A Landau-level droplet of seven spin-polarized fermions at L = 43 with Gaussian repulsion: bounds from smaller clusters

Seven spin-polarized fermions in the plane are restricted to one Landau level, with orbitals of angular momentum 0, 1, 2, … and total angular momentum L = 43, which leaves 522 states. A pair of relative angular momentum m (odd) has the energy V_m = (1/2)^m, as for a Gaussian potential in the lowest level. Bound the least interaction energy E.

Bounds are rounded outwards (lower ones down, upper ones up), the certificate's constant down, and the first term of each S(x) up. Gaps come from the printed numbers.

The energy is Σ V_m n_m, where n_m ≥ 0 is the mean number of pairs with that m, so conditions on the n_m bound it from below. The m of the 21 pairs sum to 7/2 times the part of L that isn't in the centre of mass, so Σ m n_m ≤ 7·43/2 = 150.5, a mean m ≤ 43/6. The optimum, on the convex hull of V_m, is n₇ = 19.25 and n₉ = 1.75, with V₇ = 1/128 and V₉ = 1/512, so E ≥ 19.25·(1/128) + 1.75·(1/512) → 0.15.

The guiding-centre structure factor at wave number √x is a mean square. Averaged over directions, that says S(x) = 3.5 exp(x/2) + Σ n_m L_m(x) ≥ 0, with Laguerre's L_m. With the first term rounded up, that optimum has S(0.5) ≈ 4.5 + 19.25·(−0.518) + 1.75·(−0.453) ≈ −6.3. Imposing it at 19 points up to x = 5 gives 1.16, at n₃ ≈ 7.68, n₅ ≈ 6.50, n₁₃ ≈ 3.67 and n₁₅ ≈ 3.15 (rounded afterwards). The rounded certificate is V_m ≥ 0.2358 − 0.0183 m + 0.0659 L_m(0.5) + 0.157 L_m(0.6) for m = 1, 3, …, 43, so E ≥ 21·0.2358 − 0.0183·150.5 − 0.0659·4.5 − 0.157·4.73 ≥ 1.15. The unrounded certificate, which isn't printed, proves the stronger 1.16.

Clusters give another bound. Let e_k(M) be the least energy of k particles with angular momentum M. Any k of the seven have the same energy per pair as the whole, and a mean internal M ≤ 43(k − 1)/6, so the lower convex hull of e_k over all M ≤ 43 bounds that energy. Only M near the mean are listed, but the hull also takes in the others, bounded by diagonalization or by the hull for k − 1.
k = 3, mean M ≤ 43/3: for M = 10 to 19, e₃ ≥ 0.2111, 0.2111, 0.0885, 0.0885, 0.0885, 0.0354, 0.0354, 0.0354, 0.0145, 0.0145. The hull rests on M = 12 and 15, so E ≥ (21/3)·[(2/9)·0.0885 + (7/9)·0.0354] ≥ 0.33.
k = 4, mean M ≤ 43/2: for M = 17 to 26, e₄ ≥ 0.592, 0.3196, 0.3196, 0.3109, 0.2966, 0.1796, 0.1796, 0.1768, 0.1768, 0.0975. The hull rests on M = 18 and 22, so E ≥ (21/6)·[(1/8)·0.3196 + (7/8)·0.1796] ≥ 0.68.
k = 5, mean M ≤ 86/3: for M = 24 to 33, e₅ ≥ 1.0081, 0.7468, 0.7468, 0.719, 0.7013, 0.6647, 0.4451, 0.4451, 0.4282, 0.4114. The hull rests on M = 25 and 30, so E ≥ (21/10)·[(4/15)·0.7468 + (11/15)·0.4451] ≥ 1.10.
k = 6, mean M ≤ 215/6: for M = 31 to 40, e₆ ≥ 1.5104, 1.5104, 1.3296, 1.3296, 1.1066, 1.1066, 1.1066, 1.0842, 0.8817, 0.8242. The hull rests on M = 35 and 40, so E ≥ (21/15)·[(5/6)·1.1066 + (1/6)·0.8242] ≥ 1.48.

From above, the best single configuration, in the orbitals 1, 2, 6, 7, 8, 9, 10, has n₁, n₃, …, n₁₅ ≈ 3.82, 3.68, 2.61, 3.20, 2.36, 1.24, 1.37, 1.46 and, from all its unrounded n_m, E ≤ 2.49. Diagonalization gives 2.25, 5.13, 3.47, 2.46, 2.15, 1.75, 1.31, 0.97 and E ≤ 1.91.
bound | largest matrix | E ≥ | gap/1.91 | time
pairs | 1 | 0.15 | 92% | –
pairs and S(x) | 1 | 1.16 | 39% | 20 ms
k = 3 | 30 | 0.33 | 83% | 10 ms
k = 4 | 150 | 0.68 | 64% | 30 ms
k = 5 | 748 | 1.10 | 42% | 0.4 s
k = 6 | 931 | 1.48 | 23% | 0.5 s

For L = 40 to 45, the best of these methods, rerun at each L, put E in [1.73, 2.12], [1.64, 2.02], [1.54, 2.01], [1.48, 1.91], [1.41, 1.83], [1.35, 1.60].